Casimir bounds for Fe₈Gd as a centred cube

Sites 1…8 are Fe³⁺ (s = 5/2); site 9 is Gd³⁺ (s = 7/2). H = Σ J Sᵢ·Sⱼ over 20 bonds (model values, cm⁻¹):
J = 20 on 1–2, 1–4, 1–6, 2–3, 2–7, 3–4, 3–8, 4–5, 5–6, 5–8, 6–7, 7–8
J = 1 on 1–9, 2–9, 3–9, 4–9, 5–9, 6–9, 7–9, 8–9
Bound E₀, the lowest of its 1.3×10⁷ energies, by splitting H into solvable pieces.

Bounds are rounded outwards (lower ones down, upper ones up). Gaps, the slack and its shares come from the printed numbers.

If H is a sum of pieces, E₀ is at least the sum of their lowest eigenvalues. S(A) sums the spins on the sites A, so S(A)² = Σ s(s+1) + 2Σ Sᵢ·Sⱼ. Two such spins of sizes a and b, coupled to c (written a ⊗ b → c), have S(A)·S(B) = [c(c+1) − a(a+1) − b(b+1)]/2. Images are under the 48 symmetries generated by (1 2)(3 4)(5 8)(6 7), (1 2)(3 6)(4 7)(5 8) and (1 4 3 2)(5 8 7 6).

Minimizing each bond, E₀ ≥ −12×20×(5/2)×(5/2 + 1) − 8×(5/2)×(7/2 + 1) = −2190. That would need S₉·S(1…8) = −8×11.25 = −90, below its minimum −73.5.

A star is a site with some of its neighbours. A linear program shares the couplings among stars:
  S₁·S(2,4,6,9) ≥ −(5/2)×(11 + 1) = −30 [8 images]
  9 S₁·S(2,4,6) ≥ −9×(5/2)×(15/2 + 1) = −191.25 [8 images]
Pairs in several pieces get their full J: 2×9 + 2×1 = 20 on 1–2 (and pairs equivalent by symmetry). So E₀ ≥ −8×30 − 8×191.25 = −1770. No weights do better: ⟨Sᵢ·Sⱼ⟩ = −85/12 on 1–2, 1–4, 1–6, 2–3, 2–7, 3–4, 3–8, 4–5, 5–6, 5–8, 6–7, 7–8; −8.75 on 1–9, 2–9, 3–9, 4–9, 5–9, 6–9, 7–9, 8–9 obeys all such inequalities at this energy. But it makes S(1,2,9)² = 33.25 + 2×(−85/12 − 2×8.75) = −191/12, below its minimum 0.75.

Adding triangles:
  (59/6) S₁·S(2,4,6) ≥ −(59/6)×(5/2)×(15/2 + 1) = −5015/24 [8 images]
  (1/6) S(1,2,9)² ≥ (1/6)×(1/2)×(3/2) = 1/8 [12 images]
Pairs in several pieces get their full J: 2×59/6 + 1/3 = 20 on 1–2; 3×1/3 = 1 on 1–9 (and pairs equivalent by symmetry). Subtract the squares' s(s+1) terms, 4×(35/4) + 2×(63/4) = 133/2. So E₀ ≥ −8×5015/24 + 12×1/8 − 133/2 = −5210/3. Bicliques such as S(1,3)·S(2,4,9) gain nothing.

S(A)², S(B)² and S(A)·S(B) commute, so mixed pieces are solvable too, bonded or not:
  S₉·S(1…8) + 4 S(1…8)² is least at 7/2 ⊗ 0 → 7/2: 0 + 4×0 = 0
  −4 S₁·S(3,5,7,8) + S(3,5,7,8)² is least at 5/2 ⊗ 5 → 15/2: −4×12.5 + 30 = −20 [8 images]
  4 S₁·S(2,4,6) − S(2,4,6)² is least at 5/2 ⊗ 15/2 → 5: 4×(−21.25) − 63.75 = −148.75 [8 images]
Pairs in several pieces get their full J: 8 + 2×4 + 2×2 = 20 on 1–2; 8 + 2×2 − 2×2 − 2×4 = 0 on 1–3; 8 − 2×4 = 0 on 1–8 (and pairs equivalent by symmetry). Subtract the squares' s(s+1) terms, 40×8.75 = 350. So E₀ ≥ −8×20 − 8×148.75 − 350 = −1700.

Any state's mean energy bounds E₀ from above. A collinear state with 2, 4, 6, 8 down frustrates 1–9, 3–9, 5–9, 7–9 and gives −12×125 − 4×8.75 + 4×8.75 = −1500. In a coupled state Sᵢ acts as gᵢS(A) (projection theorem), with g = 1 at first. Joining A to B adds the energy K times the product S(A)·S(B), where K = Σ J gᵢgⱼ over the bonds between them:
  Align S(2,4,6) to 15/2: g = 1/3.
  Align S(3,5,7) to 15/2: g = 1/3.
  S₁ with S(2,4,6), 5/2 ⊗ 15/2 → 5: product (30 − 8.75 − 63.75)/2 = −21.25, K = 3×20×(1/3) = 20, energy −425; g scales by (8.75 − 21.25)/30 = −5/12 and 17/12.
  S(3,5,7) with S₈, 15/2 ⊗ 5/2 → 5: product (30 − 63.75 − 8.75)/2 = −21.25, K = 3×20×(1/3) = 20, energy −425; g scales by (63.75 − 21.25)/30 = 17/12 and −5/12.
  S(1,2,4,6) with S(3,5,7,8), 5 ⊗ 5 → 0: product (0 − 30 − 30)/2 = −30, K = 6×20×(17/36)×(17/36) = 1445/54, energy −7225/9.
So E₀ ≤ −2×425 − 7225/9 = −14875/9, with S = 7/2 carried by S₉.

method | certified E₀ | relative gap to −1677.0
20 bonds | ≥ −2190.0 | 31%
+ 335 stars | ≥ −1770.0 | 5.5%
+ 12 triangles | ≥ −1736.7 | 3.6%
+ 50 bicliques | ≥ −1736.7 | 3.6%
17 pieces as above | ≥ −1700.0 | 1.4%
SDP, ⟨O†O⟩ ≥ 0 for O linear in the spins (4 moments, <0.1 s) | ≥ −2100.6 | 25%
SDP, O quadratic (38 moments, 0.1 s) | ≥ −1678.5 | 0.089%
collinear | ≤ −1500.0 | 11%
coupled | ≤ −1652.7 | 1.4%
matrix-product state (80 multiplets kept, S = 7/2, 3 s) | ≤ −1677.0 | 0

Uncertified ⟨Sᵢ·Sⱼ⟩, averaged over images, in the matrix-product state (coupled state in brackets): −6.99 (−6.89) on 1–2, 0.00 (0.00) on 1–9. The last split's slack, −1677 + 1700 = 23, divides among its pieces by how far their means in that state (from unrounded correlations) exceed their minima:
piece | mean | minimum | share with images
4 S₁·S(2,4,6) − S(2,4,6)² | −146.7 | −148.75 | 71%
−4 S₁·S(3,5,7,8) + S(3,5,7,8)² | −19.18 | −20 | 29%
S₉·S(1…8) + 4 S(1…8)² | 0 | 0 | 0%